Building the Kantorovich potential of four electrons on 9 sites of a square lattice

A finite lattice model has four electrons, at most one per site. The sites are A (1,0), B (2,0), C (3,0), D (1,1), E (2,1), F (3,1), G (0,2), H (1,2), J (2,2):

    A B C
    D E F
  G H J

The Coulomb pair energy 36/r is rounded to w = 36, 25, 18, 16, 13, 11, 10 at squared distances r² = 1, 2, 4, 5, 8, 10, 13. The mean occupations are ρ = A 0.3, B 0.45, C 0.55, D 0.3, E 0.55, F 0.95, G 0.2, H 0.25, J 0.45. A plan is a mixture of configurations (lists of occupied sites) with these means, and V is the least mean repulsion of any plan. No quantum state with these occupations has less.

The pair energies are
   B  C  D  E  F  G  H  J
A 36 18 36 25 16 16 18 16
B    36 25 36 25 13 16 18
C       16 25 36 10 13 16
D          36 18 25 36 25
E             36 16 25 36
F                11 16 25
G                   36 18
H                      36

Given any potential u on the sites, call a configuration's repulsion minus its sum of u its net energy. If c is the lowest of the 126 net energies, averaging gives V ≥ c + Σ u_i ρ_i. Start from the Hartree potential Σ_{j≠i} w_ij ρ_j, rounded: u = A 81, B 96, C 87, D 93, E 108, F 79, G 60, H 83, J 85. The lowest is ACEH, with c = 124 − 81 − 87 − 108 − 83 = −235, so V ≥ −235 + 348.7 = 113.7.

If every lowest configuration has at most k electrons in a set S, but ρ(S) > k, raising u on S by δ gains δ(ρ(S) − k), until a fuller configuration ties. Each step scans many sets for an S with a large gain. It lists the configurations that are lowest, then one that ties with them soonest and its present net energy. A site written twice counts double, and is raised by 2δ.
1. S = F has ρ = 0.95 but gets none from ACEH. BDFJ has 1 there, at 136 − 96 − 93 − 79 − 85 = −217, so δ = 18. Now u = (81, 96, 87, 93, 108, 97, 60, 83, 85), c = −235, V ≥ 130.8.
2. S = CEFGJ has ρ = 2.7 but gets 2 from ACEH, BDFJ. BFGJ has 3 there, at 110 − 96 − 97 − 60 − 85 = −228, so δ = 7. Now u = (81, 96, 94, 93, 115, 104, 67, 83, 92), c = −249, V ≥ 135.7.
3. S = BCEF has ρ = 2.5 but gets 2 from ACEH, BDFJ, BFGJ. CEFG has 3 there, at 134 − 94 − 115 − 104 − 67 = −246, so δ = 3. Now u = (81, 99, 97, 93, 118, 107, 67, 83, 92), c = −255, V ≥ 137.2.
4. S = ABCF has ρ = 2.25 but gets 2 from ACEH, BDFJ, BFGJ, CEFG. ACFH has 3 there, at 117 − 81 − 97 − 107 − 83 = −251, so δ = 4. Now u = (85, 103, 101, 93, 118, 111, 67, 83, 92), c = −263, V ≥ 138.2.
5. S = ABCDEF has ρ = 3.1 but gets at most 3 from ACEH, ACFH, BDFJ, BFGJ, CEFG. ACEF has 4 there, at 156 − 85 − 101 − 118 − 111 = −259, so δ = 4. Now u = (89, 107, 105, 97, 122, 115, 67, 83, 92), c = −275, V ≥ 138.6.
6. S = BEFH has ρ = 2.2 but gets 2 from ACEF, ACEH, ACFH, BDFJ, CEFG. BEFG has 3 there, at 137 − 107 − 122 − 115 − 67 = −274, so δ = 1. Now u = (89, 108, 105, 97, 123, 116, 67, 84, 92), c = −277, V ≥ 138.8.
7. S = ABCEFGHJJ has ρ = 4.15 but gets 4 from ACEF, ACEH, ACFH, BDFJ, BEFG, BEFH, CEFG, CEFH. ACFJ has 5 there, at 127 − 89 − 105 − 116 − 92 = −275, so δ = 2. Now u = (91, 110, 107, 97, 125, 118, 69, 86, 96), c = −285, V ≥ 139.1.

The lowest configurations can now be mixed into ρ, and such a plan attains the bound:
probability | configuration | repulsion | sum of u
0.3 | BDFJ | 25 + 25 + 18 + 18 + 25 + 25 = 136 | 421
0.2 | CEFH | 25 + 36 + 13 + 36 + 25 + 16 = 151 | 436
0.15 | ACFJ | 18 + 16 + 16 + 36 + 16 + 25 = 127 | 412
0.15 | BEFG | 36 + 25 + 13 + 36 + 16 + 11 = 137 | 422
0.1 | ACEF | 18 + 25 + 16 + 25 + 36 + 36 = 156 | 441
0.05 | ACEH | 18 + 25 + 18 + 25 + 13 + 25 = 124 | 409
0.05 | CEFG | 25 + 36 + 10 + 36 + 16 + 11 = 134 | 419
Hence V = 0.3·136 + 0.2·151 + 0.15·127 + 0.15·137 + 0.1·156 + 0.05·124 + 0.05·134 = 139.1, which is 35.09 below the mean field, Σ_{i<j} w_ij ρ_i ρ_j ≈ 174.19. Relative to that 35.09, the gap was 72% initially, 9.7% after step 2, 2.6% after step 4 and 0.85% after step 6.

Since c doesn't depend on ρ, the same u is a tangent bound for every other density:
charge moved | tangent bound | exact | an optimal plan
0.15 from C to D | 139.1 − 0.15·10 = 137.6 | 137.75 | 0.45 BDFJ + 0.2 CEFG + 0.15 AEFH + 0.1 ACEF + 0.05 ACEH + 0.05 CEFH
0.2 from A to G | 139.1 − 0.2·22 = 134.7 | 134.9 | 0.3 BDFJ + 0.25 CEFG + 0.2 CEFH + 0.1 BFGJ + 0.05 ACEH + 0.05 ACFJ + 0.05 BEFG
0.2 from F to E | 139.1 + 0.2·7 = 140.5 | 141.15 | 0.25 BDFJ + 0.2 ACEJ + 0.2 BEFG + 0.2 CEFH + 0.05 ACEF + 0.05 ACEH + 0.05 CDEF
0.45 from J to H | 139.1 − 0.45·10 = 134.6 | 136.7 | 0.25 ACFH + 0.25 BEFH + 0.2 BDFG + 0.15 CEFH + 0.1 CDEF + 0.05 ACEH